Onsager's bound for 19 line charges in a quartic trap

19 classical line charges (or point vortices) move in a plane, each of charge q = 1. A pair at distance r has the energy −qq′ ln r, and the trap gives each particle ρ⁴/4 + 4ρ²/2, where ρ is its distance from the centre. Enclose the lowest energy E₀.

Bounds are rounded outwards (lower ones down, upper ones up). Gaps come from the printed bounds.

Onsager's idea is to smear each charge over a disc of radius a. By Newton's theorem that can only lower the repulsions, and it adds the self-energy q²(1/8 − ½ ln a). The result is a charged fluid, whose energy is convex in its density, so it can't lie below the fluid's equilibrium.

Averaging over the disc takes ρ² to ρ² + (1/2)a² and ρ⁴ to ρ⁴ + 2a²ρ² + (1/3)a⁴. With a = 0.38 (the best in a scan by steps of 0.01), a disc in the well W = ρ⁴/4 + 3.8556ρ²/2 thus has the true trap energy plus 0.14092. In equilibrium Gauss's law puts the charge y = ρW′ = ρ⁴ + 3.8556ρ² within ρ, so the fluid runs from ρ = 0 to R = 1.68475, where y = 19. Its energy ∫ (−y ln ρ + W) dy is the rise of 0.1875ρ⁸ + 2.2491ρ⁶ + 5.57462ρ⁴ between them, less 180.5 ln R, which is 14.359 with the unrounded edges and coefficients. Correcting 19 trap energies, and removing 19 self-energies of 0.60879, gives E₀ ≥ 0.114. These other radii do worse:
a | coefficient of ρ²/2 | outer edge | self-energy | lower bound
0.08 | 3.9936 | 1.673 | 1.3879 | −10.03
0.18 | 3.9676 | 1.675 | 0.9824 | −3.21
0.28 | 3.9216 | 1.679 | 0.7615 | −0.57
0.48 | 3.7696 | 1.692 | 0.492 | −0.53
0.58 | 3.6636 | 1.702 | 0.3974 | −2.22
0.78 | 3.3916 | 1.727 | 0.2492 | −8.13
In every row, the inner edge is 0.

The best of 300 numerical descents gives 0.114 ≤ E₀ ≤ 0.385. Its particles lie at these ρ:
fluid | crystal | 2a | median distance to the nearest particle
0.00–1.68 | 5 at 0.67, 14 at 1.37–1.41 | 0.76 | 0.61

Overlapping discs account for 16.5% of the gap (uncertified, from unrounded values): 19 pairs within 0.76, the closest at 0.60. The rest is the smeared crystal's energy above the fluid's. Relative to Σq² = 19, the gap is 1.4%.